Grand potential of free fermions on the floret pentagonal lattice at T = 1

The infinite floret pentagonal lattice has sites A to I in each cell (r₁,r₂). The bonds are A–B, A–D, A–I(0,−1), B–E, B–H(1,−1), C–D, C–F(−1,0), C–H(0,−1), D–H, E–F, E–H, F–G, G–H(1,0), G–I, H–I and their translates, where a bare letter means cell 0. Spinless fermions hop with the one-particle matrix h, whose elements are −1 on every bond, with site energies 0 on A, F, H and 2 on B, C, D, E, G, I measured from the chemical potential. With Boltzmann's constant 1, bound W = 2/3 − T ln 2 − Ω, where Ω is the grand potential per site.

Bounds are rounded outwards (lower ones down, upper ones up), and the gaps between them come from the printed numbers.

Over h's eigenvalues ε, Ω = ⟨ε⟩/2 − T⟨ln 2cosh(ε/2T)⟩. So W is the mean of g(x) = ln cosh((1/2)√x) over the spectrum of x = h². As a sum of T ln(1 + x/ν²) over Matsubara frequencies ν, g has derivatives of alternating sign. The absolute entries of h map the site weights (2, 3, 3, 3, 3, 2, 3, 4, 3) to (9, 15, 15, 15, 15, 9, 15, 18, 15), at most 5 times as much, so x ≤ 25.

Summing the squares in a row of hᵏ gives the diagonal of h²ᵏ.
At A and F, h²: 3×1² = 3; h⁴: 3² + 3×2² + 6×1² = 27; h⁶: 3×9² + 6² + 3×3² + 18×1² = 324; h⁸: 3×28² + 27² + 3×15² + 3×10² + 9×3² + 9×2² + 18×1² = 4191.
At B, C, D, E, G and I, h²: 2² + 3×1² = 7; h⁴: 7² + 4² + 2×2² + 9×1² = 82; h⁶: 22² + 17² + 12² + 9² + 3×4² + 6×3² + 15×1² = 1115.
At H, h²: 6×1² = 6; h⁴: 6² + 6×2² + 12×1² = 72; h⁶: 7×12² + 6×3² + 18×1² = 1080; h⁸: 72² + 6×40² + 6×18² + 6×10² + 18×2² + 18×1² = 17418.

For k = 0, 1, …, the moments mₖ = ⟨xᵏ⟩ begin 1, 6, 206/3, 2806/3, 13586, 613588/3, 9472718/3, 149136082/3. The means of (25 − x)xᵏ begin 19, 244/3, 2344/3, 29392/3, 405362/3, 5866982/3.

A Gauss, Radau or Lobatto rule replaces the spectrum by a few weighted nodes with the same moments up to order K, fixing none, one or both ends of x's range as nodes. The others are the roots of a polynomial that is orthogonal under the weight which vanishes at those ends. The rule integrates a Hermite interpolant of g, whose remainder has one sign, so rules with a node at 0 give lower bounds and the others upper bounds.
K = 1: Lobatto gives (19/25) g(0) + (6/25) g(25), so W ≥ 0.435.
   Gauss gives g(6), so W ≤ 0.615.
K = 2: Radau gives (49/103) g(0) + (54/103) g(103/9), so W ≥ 0.540.
   Radau gives 0.9170 g(244/57) + (98/1181) g(25) ≈ 0.4221 + 0.1505, so W ≤ 0.573.
K = 3: Lobatto gives 0.4213 g(0) + 0.550003 g(586/61) + 0.028655 g(25) ≈ 0 + 0.49537 + 0.05197, so W ≥ 0.5473.
   Gauss, from the roots of 147x² − 2355x + 4036, gives 0.66589 g(1.9515) + 0.33411 g(14.069) ≈ 0.1507 + 0.4028, so W ≤ 0.5535.
K = 4: Radau, from the roots of 1009x² − 19451x + 65314, gives 0.2739 g(0) + 0.45706 g(4.3308) + 0.26899 g(14.947) ≈ 0 + 0.2125 + 0.3391, so W ≥ 0.5516.
   Radau, from the roots of 9259x² − 137926x + 209664, gives 0.63362 g(1.7183) + 0.35936 g(13.178) + 0.007021 g(25) ≈ 0.12734 + 0.41258 + 0.01273, so W ≤ 0.5527.
K = 5: Lobatto, from the roots of 29952x² − 535955x + 1540694, gives 0.2359 g(0) + 0.46295 g(3.5982) + 0.298525 g(14.2956) + 0.002664 g(25) ≈ 0 + 0.18291 + 0.36416 + 0.00483, so W ≥ 0.55190.
   Gauss, from the roots of 107356x³ − 2768681x² + 18149581x − 19195036, gives 0.55080 g(1.3038) + 0.25507 g(8.6715) + 0.19413 g(15.814) ≈ 0.08528 + 0.21184 + 0.25504, so W ≤ 0.55216.

Gaps are relative to the last row's midpoint, W ≈ 0.552.
K | W ≥ | W ≤ | gap/W
6 | 0.552064 | 0.552116 | 0.0094%
7 | 0.552074 | 0.552087 | 0.0024%
8 | 0.5520826 | 0.5520847 | 0.00038%
9 | 0.55208306 | 0.55208359 | 9.6×10⁻⁵%
These rules and 20 exact moments took 0.5 s. The high-temperature series begins 3/4 − 103/288 + 1403/4320 − 115481/322560 ≈ 0.3591. Over a range of T, K = 8 gives:
T | W ≥ | W ≤
4 | 0.182208 | 0.182209
2 | 0.338292 | 0.338293
1 | 0.552082 | 0.552085
1/2 | 0.75457 | 0.75493
1/4 | 0.8946 | 0.8989

The derivatives of ½√x tanh(√x/2T) and of √x alternate too. At K = 9, the first gives the energy −0.2048837 ≤ ⟨H − μN⟩ ≤ −0.2048774 per site, hence for the entropy s = (⟨H − μN⟩ − Ω)/T, 0.3736798 ≤ s ≤ 0.3736868. The second gives −0.402 ≤ Ω ≤ −0.385 at T = 0.